Weighted clusters for a compass–Heisenberg-type model on the octahedral lattice, K = (1, 1), J = 0.5

Spins 1/2 with Pauli matrices σ = (X, Y, Z) sit on the infinite octahedral lattice (corner-sharing octahedra, as the anions of a cubic perovskite). Its 3D cell has three sites (A1, A2, B), and B(−1,0,0) is B shifted by (−1,0,0) cells. Each cell's twelve bonds form two symmetry classes:
class 1, K₁ = 1: x-bonds A1–B, A1–B(−1,0,0), A1–B(0,0,1), A1–B(−1,0,1); y-bonds A2–B, A2–B(0,−1,0), A2–B(0,0,1), A2–B(0,−1,1) (making a connected net)
class 2, K₂ = 1: x-bonds A1–A2(−1,0,0), A1–A2(0,1,0); y-bonds A1–A2, A1–A2(−1,1,0) (making sheets)
H = Σ K σᵞᵢσᵞⱼ + J Σ σᵢ·σⱼ counts each bond once, with J = 0.5. Here γ is the bond's own axis. Bound the ground-state energy per site, e.

Bounds are rounded outwards (lower ones down, upper ones up). Unless stated otherwise, gaps and percentages come from the printed numbers.

Let k₁, k₂ be the means of ⟨σᵞσᵞ⟩ over each class and c₁, c₂ those of ⟨σ·σ⟩ over each class. Then e = (8/3)k₁ + (4/3)k₂ + (4/3)c₁ + (2/3)c₂. A symmetry that permutes the bonds' axes permutes X, Y and Z with them, by a rotation that includes time reversal if the permutation is odd. One bond is diagonal in Bell states, with levels −2.5, −0.5, 1.5, 1.5. Term by term, e ≥ −4 × 2.5 = −10.0000.

Any state bounds e from above. These repeat a unit along the given cell vectors, perhaps with commuting or disjoint gates on top, so that interval arithmetic can evaluate them on the infinite lattice.
optimized unit | repeated by | e ≤
three unentangled spins | (1,0,0) (0,1,0) (0,0,1) | −3.1955
three spins with 12 commuting gates exp(−iθSᶻSᶻ), one a bond, in local axes | (1,0,0) (0,1,0) (0,0,1) | −3.2966
one 12-site cluster | (1,0,1) (1,0,−1) (0,2,1) | −3.2598
one 12-site cluster joined by three 4-site gates | (1,0,1) (1,0,−1) (0,2,1) | −3.2898

For Anderson's cluster bound, spread one cell's total couplings, 8 for k₁, 4 for k₂, 4 for c₁ and 2 for c₂, over the matching terms in a cluster, to make an operator W. Averaged over its symmetry copies, ⟨W⟩ = 3e in the ground state, so e ≥ λ/3 for its lowest eigenvalue λ. The weights can be tuned, and other terms added with weights that cancel over equivalent places, since neither changes that average. These are six of 50 clusters tried with tuned weights, each the best trade-off of bound and simplicity in its size range, except V, picked as a weaker contrast:
I, a class-2 square with one of its 18 neighbours: A1, A2, A1(1,0,0), A2(0,1,0), B
II, B with six of its eight neighbours: B, A1(0,0,−1), A2(0,0,−1), A1(1,0,−1), A2(0,1,−1), A1, A2
III, A1 with its eight neighbours: A1, A2(−1,0,0), A2(0,1,0), A2, A2(−1,1,0), B, B(−1,0,0), B(0,0,1), B(−1,0,1)
IV, A1 with its eight neighbours and two further sites: A1, A2(−1,0,0), A2(0,1,0), A2, A2(−1,1,0), A1(1,0,0), A1(−1,0,0), B, B(−1,0,0), B(0,0,1), B(−1,0,1)
V, B with its eight neighbours and two further sites: B, A1, A2, A1(1,0,0), A1(0,0,−1), A2(0,1,0), A2(0,0,−1), A1(1,0,−1), A2(0,1,−1), B(0,0,1), B(0,0,−1)
VI, A1 with its eight neighbours and four further sites: A1, A2(−1,0,0), A2(0,1,0), A2, A2(−1,1,0), A1(1,0,0), A1(−1,0,0), B, B(−1,0,0), B(0,0,1), B(−1,0,1), A1(0,1,0), A1(0,−1,0)

The table has certified lower bounds on e, with the number of free weights in brackets. The gap is from a row's best bound to the best trial state's energy, relative to that energy's magnitude, 3.2966.
cluster | sites | bonds by class | equal weights | tuned weights | added pair terms | added four-site terms | gap | seconds
I | 5 | 4+4 | −3.6355 | none free | none free | none free | 10% | <0.1
II | 7 | 6+5 | −3.6382 | −3.5415 (18) | −3.5345 (54) | not run | 7.2% | 1
III | 9 | 12+4 | −4.1164 | −3.4452 (6) | −3.4141 (13) | not run | 3.6% | 0.7
IV | 11 | 16+8 | −3.4717 | −3.3954 (12) | −3.3695 (28) | not run | 2.2% | 4
V | 11 | 16+8 | −3.4515 | −3.4490 (2) | −3.4489 (4) | not run | 4.6% | 0.7
VI | 13 | 16+12 | −3.6901 | −3.3785 (16) | −3.3533 (57) | not run | 1.7% | 34
On VI, tuned weights close 79% of the gap from −3.6901 and added pair terms 6.4%. The 9 sites of III beat the 11 of V by 0.0348.

Number the sites of IV from 1 to 11. Each row's terms share its weight evenly.
for | terms | equal weight | mean in a ground state of that W | tuned weight
k₁ | 1–8, 1–9, 1–10, 1–11 | 2 | −0.531 | 3.79
k₁ | 2–9, 2–11, 3–8, 3–10 | 2 | −0.634 | 2.24
k₁ | 4–8, 4–10, 5–9, 5–11 | 2 | −0.636 | 1.89
k₁ | 6–8, 6–10, 7–9, 7–11 | 2 | −0.470 | 0.08
k₂ | 1–2, 1–3 | 1 | −0.264 | 0.99
k₂ | 1–4, 1–5 | 1 | −0.267 | 1.82
k₂ | 2–7, 3–6 | 1 | −0.470 | 0.44
k₂ | 4–6, 5–7 | 1 | −0.343 | 0.75
c₁ | 1–8, 1–9, 1–10, 1–11 | 1 | −0.547 | 1.78
c₁ | 2–9, 2–11, 3–8, 3–10 | 1 | −0.958 | 0.93
c₁ | 4–8, 4–10, 5–9, 5–11 | 1 | −0.976 | 0.69
c₁ | 6–8, 6–10, 7–9, 7–11 | 1 | −0.292 | 0.6
c₂ | 1–2, 1–3 | 0.5 | −0.652 | 1
c₂ | 1–4, 1–5 | 0.5 | −0.648 | 0.76
c₂ | 2–7, 3–6 | 0.5 | −1.117 | 0.18
c₂ | 4–6, 5–7 | 0.5 | −1.094 | 0.06
Equal weights let c₁ be −0.976 on 4–8 but −0.292 on the equivalent 6–8. Tuning gives these two terms the weights 0.17 and 0.15, and both means become −0.552 in a mixture of the tuned W's lowest states. With these rounded weights, interval Cholesky factorization proves W ≥ −10.1862, so e ≥ −3.3954.

That optimum still tells apart operators that the lattice makes equivalent. Added terms equalize the sets (a), (b) and (c) in turn, each the best of up to four tried, using five of the 16 further free weights.
set | added terms | mean just before its turn | weight
(a) | X₁X₆, X₁X₇ | 0.747 | −1.53
(a) | Y₂Y₅, Y₃Y₄ | 0.793 | 1.53
(b) | Z₁Z₆, Z₁Z₇ | 0.062 | −0.35
(b) | Z₂Z₅, Z₃Z₄ | 0.197 | 0.35
(c) | Y₁Y₂, Y₁Y₃ | −0.363 | 1.18
(c) | X₁X₄, X₁X₅ | −0.364 | 0.22
(c) | X₃X₆, X₂X₇ | −0.388 | −1.35
(c) | Y₄Y₆, Y₅Y₇ | −0.378 | −0.05
The 16 earlier weights are now 4.37, 2.11, 2.15, −0.63, 1.57, 2.12, 0.23, 0.08, 1.99, 0.84, 0.77, 0.4, 0.68, 0.77, 0.43, 0.12. With this rounding, W ≥ −10.1138, so e ≥ −3.3713, a gain of 0.0241. With unrounded weights, the three steps bring 38%, 37% and 25% of the gain. The table's −3.3695 comes from a separate certificate, with all 28 free weights tuned to seven decimals.

The best lower bound is the table's entry for VI with added pair terms, whose certificate isn't printed. So −3.3533 ≤ e ≤ −3.2966, which is 0.1011 to 0.1578 below the unentangled state's −3.1955. Diagonalizing 12 sites with periods (1,1,1) (1,1,−1) (1,−1,1) gives an uncertified −3.3126.
uncertified mean | optimum of cluster VI | best trial state | difference × coefficient in e
k₁ | −0.6045 | −0.6264 | −0.0584
k₂ | −0.3736 | −0.3775 | −0.0052
c₁ | −0.4953 | −0.4147 | 0.1075
c₂ | −0.8739 | −0.8549 | 0.0127
The last column adds up to 0.0566, which differs from cluster VI's gap of 0.0567 owing to rounding.

Retuning cluster IV, without added terms, at other values of J gives these bounds, beside its uncertified means:
J | e ≥ | k₁ | k₂ | c₁ | c₂
−0.1 | −2.2046 | −0.63 | −0.50 | 0.03 | −1.02
0.1 | −2.5097 | −0.63 | −0.49 | −0.11 | −1.09
0.3 | −2.8979 | −0.62 | −0.45 | −0.28 | −1.05
0.7 | −3.9527 | −0.57 | −0.30 | −0.73 | −0.73
0.9 | −4.5493 | −0.55 | −0.25 | −0.82 | −0.64
1.3 | −5.7872 | −0.53 | −0.22 | −0.88 | −0.60
Used as a trial state at another J, the original ground state has energy e + ((8/3)c₁ + (4/3)c₂)(J − 0.5), which can't be below that row's bound. Since e ≤ −3.2966, J = 1.3 gives (8/3)c₁ + (4/3)c₂ ≥ (−5.7872 + 3.2966)/0.8 ≥ −3.114 and J = 0.3 gives (8/3)c₁ + (4/3)c₂ ≤ (−2.8979 + 3.2966)/(−0.2) ≤ −1.993.